Bounds on the lowest ²A₁ and ⁴E levels of BH₃⁵⁺ (right-angled pyramid, R = 1.25 bohr)

Three electrons move in the continuum around fixed nuclei: H(1), H(2) and H(3) are each a distance R from B, in three perpendicular directions, where R = 1.25. In atomic units Ĥ = h₁ + h₂ + h₃ + 1/r₁₂ + 1/r₁₃ + 1/r₂₃, with h = −∇²/2 − 5/r_B − 1/r_H(1) − 1/r_H(2) − 1/r_H(3). Energies omit the nuclear repulsion, 3·5/1.25 + 3·1/1.768 ≈ 13.697. The point group is C3v, with B at (0, 0, −0.27), H(1) at (1.02, 0, 0.45), H(2) at (−0.51, 0.88, 0.45) and H(3) at (−0.51, −0.88, 0.45). In each of the sectors ²A₁ (totally symmetric) and ⁴E (transforming like x), the levels are E₀ ≤ E₁ ≤ …, with each multiplet counted once. Enclose E₀.

Bounds are rounded outwards (lower ones and ρ down, upper ones up). Percentage gaps come from the printed numbers.

The simplest bound unites the centres. With the hydrogen-like g_A = −∇²/2 − 8/r_A, h = (5/8)g_B + (1/8)g_H(1) + (1/8)g_H(2) + (1/8)g_H(3), so dropping the repulsion and filling each g's shells gives at least −72 for doublets (1s² 2s) and −48 for quartets (1s 2s 2p). The states of h below −1.47 are counted by the eigenvalues above 1 of its Birman–Schwinger kernel. Expanding that in 2024 Sturmians, with a bound on the rest, shows that eigenvalue number 31 is at most 0.956, so there are only 30: 11×a₁ + 9×e + a₂. Gaussian orbitals |i⟩ approximate those, and 3×a₁ + 2×e more allow for correlation. Bounds on their residuals prove h ≥ Σ eᵢ|i⟩⟨i| − 1.47(1 − P), where P projects on all 37. These are the main ones used below, with their radius about the centre of charge, their mean inverse distance from each kind of centre (which shows where they sit) and their e:

orbital | √⟨r²⟩ | ⟨1/r_B⟩ | ⟨1/r_H(1)⟩ | e
1a₁ | 0.435 | 5.00 | 0.80 | −14.908
2a₁ | 0.984 | 1.31 | 0.99 | −5.977
1e | 1.03 | 1.27 | 0.87 | −5.569
3a₁ | 1.23 | 1.35 | 0.63 | −4.930
2e | 1.5 | 0.85 | 0.84 | −3.532
4a₁ | 1.7 | 0.78 | 0.68 | −3.239
3e | 1.6 | 0.73 | 0.66 | −3.175
5a₁ | 1.9 | 0.77 | 0.63 | −3.033
1a₂ | 2.4 | 0.48 | 0.49 | −1.991

Without repulsion a configuration has its bare energy, the sum of its e. Bazley's projection restores part of the repulsion: by Cauchy–Schwarz, 1/r₁₂ is at least the operator that is (Q r₁₂ Q)⁻¹ on a set Q of orbital pairs and 0 elsewhere. One use of it is to split Ĥ into pairs, as half the sum of hᵢ + hⱼ + 2/rᵢⱼ. Each term is then above −18.943 (³A₁) as a triplet and −24.611 (¹A₁) as a singlet. That gives (3/4)(−18.943 − 24.611) ≥ −32.666 for doublets, which have on average 3/2 pairs of each kind, and (3/2)(−18.943) ≥ −28.415 for quartets, whose three pairs are all triplets. With the three projected repulsions kept together, a state with an electron outside P is only known to lie above the other two electrons' bound plus that electron's −1.47. That is a ceiling on the bounds, at −27.128 − 1.47 = −28.598 for doublets and −19.875 − 1.47 = −21.345 for quartets. With all pairs in Q, the sectors with the lowest bounds are:

sector | lowest configuration | bare | configurations | E₀ ≥
²A₁ | (1a₁)² 2a₁ | −14.908 − 14.908 − 5.977 = −35.793 | 3179 | −31.112
²E | (1a₁)² 1e | −14.908 − 14.908 − 5.569 = −35.385 | 5621 | −30.635
²A₂ | (1a₁)² 1a₂ | −14.908 − 14.908 − 1.991 = −31.807 | 2451 | ceiling
⁴E | 1a₁ 2a₁ 1e | −14.908 − 5.977 − 5.569 = −26.454 | 2585 | −23.695
⁴A₂ | 1a₁ (1e)² | −14.908 − 5.569 − 5.569 = −26.046 | 1235 | −23.187
⁴A₁ | 1a₁ 2a₁ 3a₁ | −14.908 − 5.977 − 4.930 = −25.815 | 1365 | −23.147

The next bare energies in ²A₁ are (1a₁)² 3a₁ at −34.746, (1a₁)² 4a₁ at −33.055 and (1a₁)² 5a₁ at −32.849. The next bare energies in ⁴E are 1a₁ 1e 3a₁ at −25.407, 1a₁ 2a₁ 2e at −24.417 and 1a₁ 2a₁ 3e at −24.060. With Q limited to pairs of the lowest orbitals (45 s in all), the ceiling and the first two levels' bounds are:

orbitals | ²A₁ ceiling | E₀ ≥ | E₁ ≥ | ⁴E ceiling | E₀ ≥ | E₁ ≥
2 | −28.960 | −32.421 | −31.610 | −21.948 | −25.543 | −25.409
4 | −28.955 | −32.416 | −31.602 | −21.443 | −24.444 | −23.893
5 | −28.921 | −31.571 | −30.691 | −21.438 | −23.892 | −23.501
8 | −28.913 | −31.539 | −30.477 | −21.419 | −23.860 | −23.125
13 | −28.897 | −31.494 | −30.449 | −21.400 | −23.803 | −22.783
18 | −28.886 | −31.480 | −30.410 | −21.397 | −23.799 | −22.756
30 | −28.873 | −31.454 | −30.385 | −21.388 | −23.778 | −22.734
33 | −28.871 | −31.449 | −30.381 | −21.387 | −23.773 | −22.730
37 | −28.598 | −31.112 | −30.046 | −21.345 | −23.695 | −22.645

For a normalized ψ of K symmetrized correlated Gaussians, λ = ⟨Ĥ⟩ is an upper bound and r = (Ĥ − λ)ψ is the residual. If λ < ρ ≤ E₁, then (Ĥ − E₀)(Ĥ − ρ) ≥ 0, which gives Temple's E₀ ≥ λ − ‖r‖²/(ρ − λ). Even with half its kinetic energy, h is certified to stay above −30. So with T the electrons' kinetic energy and any s > 0, Ĥ + c ≥ (T + s)/2 for c = 90 + s/2. Dividing the product by Ĥ + c discounts the residual's short wavelengths, and gives the weighted bound E₀ ≥ λ − μ(ρ + c)/(ρ − λ) for a certified μ ≥ 2⟨r|(T + s)⁻¹|r⟩. Both norms are rounded up far enough to cover the rounding of λ.

²A₁ has ρ = −30.05, s = 20 and c = 100:

K | λ | ‖r‖² | μ | Temple's bound | weighted bound | seconds
1 | −28.456 | 352 | 3.75 | no bound | no bound | 0.2
2 | −30.152 | 308 | 1.14 | −3049.8 | −811.947 | 0.3
4 | −30.538 | 212 | 0.341 | −465.0 | −79.417 | 0.7
8 | −30.691 | 111 | 0.125 | −203.9 | −44.332 | 1.6
16 | −30.755 | 95.4 | 0.0563 | −166.1 | −36.342 | 5.0
32 | −30.778 | 50.7 | 0.0162 | −100.5 | −32.335 | 18
64 | −30.785 | 26.8 | 0.00303 | −67.3 | −31.074 | 76

In the last row ρ − λ = 0.735, so the weighted bound subtracts 0.00303·69.95/0.735 ≤ 0.289.

⁴E has ρ = −22.645, s = 20 and c = 100:

K | λ | ‖r‖² | μ | Temple's bound | weighted bound | seconds
1 | −21.415 | 201 | 3.00 | no bound | no bound | 0.1
2 | −22.931 | 193 | 0.862 | −697.8 | −256.078 | 0.3
4 | −23.315 | 144 | 0.350 | −238.3 | −63.725 | 0.8
8 | −23.512 | 95.9 | 0.159 | −134.2 | −37.699 | 2.5
16 | −23.598 | 62.3 | 0.0601 | −89.0 | −28.477 | 7.0
32 | −23.630 | 38.3 | 0.0211 | −62.6 | −25.288 | 24
64 | −23.640 | 21.8 | 0.00674 | −45.6 | −24.164 | 89

In the last row ρ − λ = 0.995, so the weighted bound subtracts 0.00674·77.355/0.995 ≤ 0.524.

Here are the lower bounds together. In brackets is each one's gap to the best upper bound, relative to the ionization energy (the ion's ground energy, from a separate trial function, less this level's upper bound: −26.843 + 30.785 = 3.942 for ²A₁) and the mean electron repulsion (2.600 for ⁴E).

method | ²A₁ | ⁴E
united centres | −72 (1046%) | −48 (937%)
bare | −35.793 (127%) | −26.454 (108%)
pairs | −32.666 (48%) | −28.415 (184%)
Bazley, 37 orbitals | −31.112 (8.3%) | −23.695 (2.1%)
Temple | −67.3 (926%) | −45.6 (845%)
weighted | −31.074 (7.3%) | −24.164 (20%)
E₀ ∈ | [−31.074, −30.785] | [−23.695, −23.640]

⁴E − ²A₁ is in [7.090, 7.434], and the first row whose bound on ⁴E proves that order is "bare". Adding at least 13.697 for the centres puts ²A₁ above −17.377, at least 5.095 above separated ground-state B³⁺ + H + H⁺ + H⁺ (at most −(5 − 5/16)² − 1/2 ≤ −22.472, by a screened 1s² trial function). Adding at least 13.697 for the centres puts ⁴E above −9.998, at least 3.502 above separated ground-state B⁴⁺ + H + H + H⁺ (−25/2 − 1/2 − 1/2 = −13.5). The lowest doublet is ²A₁, as the same methods give ²E ≥ −30.635 and at least −28.598 in every other sector. The lowest quartet is ⁴E, as the same methods give ⁴A₂ ≥ −23.187 and ⁴A₁ ≥ −23.147. The last trial functions have these means, which are not bounds (Σ runs over the electrons or their pairs, and equivalent centres are averaged):

state | kinetic energy | r₁₂ | Σ1/rᵢⱼ | Σ1/r_B | Σ1/r_H(1)
²A₁ | 24.332 | 1.03 | 4.643 | 10.413 | 2.566
⁴E | 17.582 | 1.39 | 2.600 | 7.177 | 2.645